Choosing moments to bound the energy of a seven-site cluster with 11 bonds in the Hubbard model

The seven sites have one orbital each, and the 11 bonds are 1–2–…–7, 1–6, 2–6, 4–6, 4–7 and 5–7. The Hamiltonian is H = −t Σ hᵢⱼ + Σ εᵢnᵢ + U Σ nᵢ↑nᵢ↓, where hᵢⱼ = Σσ (c†ᵢσ cⱼσ + h.c.) hops along a bond. Here t = −1 and U = 6, so energies are in units of |t|. The site energy εᵢ is 3 on site 6, and 0 elsewhere.

E₀ is the lowest energy of this finite lattice model with four electrons. Which of 10 families of constraints raise a lower bound on it most cheaply?

Bounds are rounded outwards (lower ones down, upper ones up), and in the table of candidates, shares between 1.5% and 2% are rounded down. Unless stated otherwise, gaps and percentages come from the printed numbers.

The one-electron levels are −1.814, −1 (twice), −0.394, 1, 1.478 and 4.730, so four free electrons leave an open shell, with two in the two orbitals at −1, at a total of −5.63. With the interaction, the best determinant found, with Sᶻ = 2, gives E₀ ≤ −4.208, and a Lanczos vector of spin 1 over 441 determinants gives E₀ ≤ −4.338. Their difference, 0.130, serves as the correlation energy.

A ground state makes the matrix ⟨A†B⟩ positive semidefinite for A, B in any list of operators, and has ⟨A†(Σnᵢ − 4)⟩ = 0, so the least ⟨H⟩ under these conditions is a lower bound. The first list has 1, cᵢσ, nᵢ, nᵢ↑nᵢ↓, cᵢ↑cᵢ↓, the spins Sᵢ and their adjoints. Averaging over spin rotations and the symmetry (5↔7) leaves 123 unknown moments, and the bound is −5.628, which up to rounding is no better than dropping the interaction. No state has the optimal moments found. They make site 4 empty, single and double with probabilities p₀ = 0.148, p₁ = 0.852 and p₂ = 0.000, for which Cauchy–Schwarz limits √(⟨h₃₄⟩² + ⟨h₄₅⟩² + ⟨h₄₆⟩² + ⟨h₄₇⟩²) to √(8p₁)(√p₀ + √p₂) = 1.00, yet they have √(1.286² + 0.589² + 0.240² + 0.589²) = 1.55.

At site 2 the equations of motion are
  [c₂↑, H] = c₁↑ + c₃↑ + c₆↑ + 6n₂↓c₂↑,
  [n₂↓c₂↑, H] = 6n₂↓c₂↑ + (n₂↓c₁↑ − S⁻₂c₁↓ + c†₁↓c₂↑c₂↓) + (n₂↓c₃↑ − S⁻₂c₃↓ + c†₃↓c₂↑c₂↓) + (n₂↓c₆↑ − S⁻₂c₆↓ + c†₆↓c₂↑c₂↓).
They suggest some of these 10 candidates, each taken together with adjoints, spin-rotated images and i ↔ j:
- Hubbard operators: nᵢ↓cᵢ↑ on the 7 sites
- bond hops: c†ᵢσ cⱼσ′ on the 11 bonds
- bond pairs: cᵢσ cⱼσ′ on the 11 bonds
- spin-dressed electrons: Sᶻᵢcⱼ↑ + S⁻ᵢcⱼ↓ on the 11 bonds
- charge-dressed electrons: nᵢcⱼ↑ on the 11 bonds
- assisted hops: Σσ (nᵢ,−σ − ½)c†ᵢσ cⱼσ on the 11 bonds
- spin-dressed Hubbard operators: Sᶻᵢ(nⱼ↓ − ½)cⱼ↑ + S⁻ᵢ(nⱼ↑ − ½)cⱼ↓ on the 11 bonds
- distant spin dressings: Sᶻᵢcₖ↑ + S⁻ᵢcₖ↓ on the 10 pairs i, k two bonds apart
- distant hops: c†ᵢσ cₖσ′ on the 10 pairs i, k two bonds apart
- three-site density matrices: ρ ⪰ 0 on the 17 connected triples

Each round tries every candidate left. The table gives the share of the remaining gap that it closes, and in brackets the moments that it adds. Of those that close at least 2% and a third of the round's largest share, the best per added moment is kept. A row ends when its family is kept. We stop after six rounds. Figures for sets whose bounds aren't printed use unrounded values.

candidate | round 1 | round 2 | round 3 | round 4 | round 5 | round 6
Hubbard operators | 36% (47)
bond hops | 63% (234) | 49% (217) | 6% (170) | 10% (130) | 13% (130) | 9% (74)
bond pairs | 7% (128) | 1% (111) | 0.3% (92) | <0.1% (92) | 1% (92) | 0.2% (45)
spin-dressed electrons | 0% (224) | 70% (253)
charge-dressed electrons | 1.7% (214) | 50% (243) | 21% (369) | 29% (440) | 29% (604) | 31% (454)
assisted hops | 38% (481) | 51% (448) | 12% (430) | 15% (430) | 12% (376) | 9% (174)
spin-dressed Hubbard operators | 0% (260) | 53% (253) | 36% (353) | 46% (539)
distant spin dressings | 0% (177) | 15% (212) | 36% (332)
distant hops | 0% (190) | 1% (176) | 1% (139) | 3% (103) | 4% (103) | 0.1% (94)
three-site density matrices | 72% (879) | 69% (832) | 41% (685) | 49% (649) | 42% (502)

round | added | moments | largest block | seconds for the kept set | E₀ ≥ | gap/correlation energy
1 | Hubbard operators | 170 | 12 | 0.04 | −5.165 | 636%
2 | spin-dressed electrons | 423 | 29 | 0.1 | −4.584 | 189%
3 | distant spin dressings | 755 | 43 | 0.5 | −4.495 | 121%
4 | spin-dressed Hubbard operators | 1294 | 60 | 1.8 | −4.423 | 65%
5 | three-site density matrices | 1796 | 60 | 4.7 | −4.387 | 38%
6 | charge-dressed electrons | 2250 | 77 | 8.1 | −4.372 | 26%

The spin-dressed electrons work together with the Hubbard operators: they raise the bound by under 0.001 in round 1, but by 0.581 in round 2. Once the spin-dressed electrons are in, the gain from three-site density matrices falls from 0.569 to 0.101. Leaving one family out of the final set multiplies its gap by 3.9 (Hubbard operators), 2.7 (spin-dressed electrons), 2.4 (distant spin dressings), 1.77 (spin-dressed Hubbard operators), 1.81 (three-site density matrices) and 1.44 (charge-dressed electrons).

Here are some uncertified moments of the optima found, beside the symmetry-averaged trial state's. Spin correlations are left out where the energy needn't fix them yet.

moment | round 1 | round 2 | round 6 | trial state
⟨n₁⟩ | 0.560 | 0.653 | 0.726 | 0.775
⟨n₂⟩ | 0.680 | 0.621 | 0.601 | 0.591
⟨n₃⟩ | 0.534 | 0.580 | 0.602 | 0.615
⟨n₄⟩ | 0.733 | 0.666 | 0.691 | 0.711
⟨n₅⟩ | 0.733 | 0.693 | 0.647 | 0.615
⟨n₁↑n₁↓⟩ | 0.001 | 0.003 | 0.004 | 0.004
⟨n₂↑n₂↓⟩ | 0.004 | 0.014 | 0.015 | 0.016
⟨n₃↑n₃↓⟩ | 0.001 | 0.013 | 0.019 | 0.022
⟨n₄↑n₄↓⟩ | 0.004 | 0.014 | 0.022 | 0.025
⟨n₅↑n₅↓⟩ | 0.0004 | 0.001 | 0.0005 | 0.0003
⟨h₁₂⟩ | −1.104 | −0.837 | −0.767 | −0.744
⟨h₁₆⟩ | 0.007 | −0.227 | −0.273 | −0.305
⟨h₂₃⟩ | −0.877 | −0.925 | −0.912 | −0.924
⟨h₂₆⟩ | −0.128 | −0.165 | −0.136 | −0.115
⟨h₃₄⟩ | −1.003 | −0.900 | −0.883 | −0.910
⟨S₁·S₂⟩ | – | −0.085 | −0.083 | −0.089
⟨S₁·S₆⟩ | – | 0.001 | 0.003 | 0.003
⟨S₂·S₃⟩ | – | −0.121 | −0.104 | −0.104
⟨S₂·S₆⟩ | – | 0.002 | 0.002 | 0.002

The mean occupations per one-electron orbital, each rounded on its own, are:

level | round 1 | round 2 | round 6 | trial state
−1.814 | 1.555 | 1.630 | 1.609 | 1.638
−1.000 | 1.200 | 0.905 | 0.910 | 0.908
−0.394 | 0.043 | 0.487 | 0.438 | 0.395
1.000 | 0.0003 | 0.052 | 0.084 | 0.089
1.478 | 0.001 | 0.018 | 0.044 | 0.055
4.730 | 0.0005 | 0.005 | 0.006 | 0.006

With the multipliers checked in interval arithmetic, the families kept give −4.372 ≤ E₀ ≤ −4.338. For other values of U, here is the bracket with the first list and Hubbard operators, and the share of it that one more family closes.

U | −8 | −2 | 1 | 2 | 4 | 8 | 16
E₀ ≤ | −17.778 | −7.900 | −5.213 | −4.906 | −4.529 | −4.239 | −4.208
E₀ ≥ | −18.251 | −8.250 | −5.420 | −5.298 | −5.199 | −5.148 | −5.119
bond hops | 29% | 41% | 57% | 55% | 51% | 48% | 54%
bond pairs | 0% | 0% | 2% | 1% | 1% | 1% | 1%
spin-dressed electrons | 36% | 42% | 74% | 74% | 72% | 70% | 76%
charge-dressed electrons | 61% | 52% | 53% | 51% | 51% | 50% | 54%
assisted hops | 28% | 18% | 31% | 37% | 46% | 55% | 69%
spin-dressed Hubbard operators | 22% | 12% | 48% | 48% | 50% | 55% | 66%
distant spin dressings | 3% | 12% | 44% | 30% | 18% | 14% | 13%
distant hops | 0% | 0% | 5% | 2% | 1% | 1% | 0.4%
three-site density matrices | 64% | 62% | 81% | 77% | 71% | 68% | 76%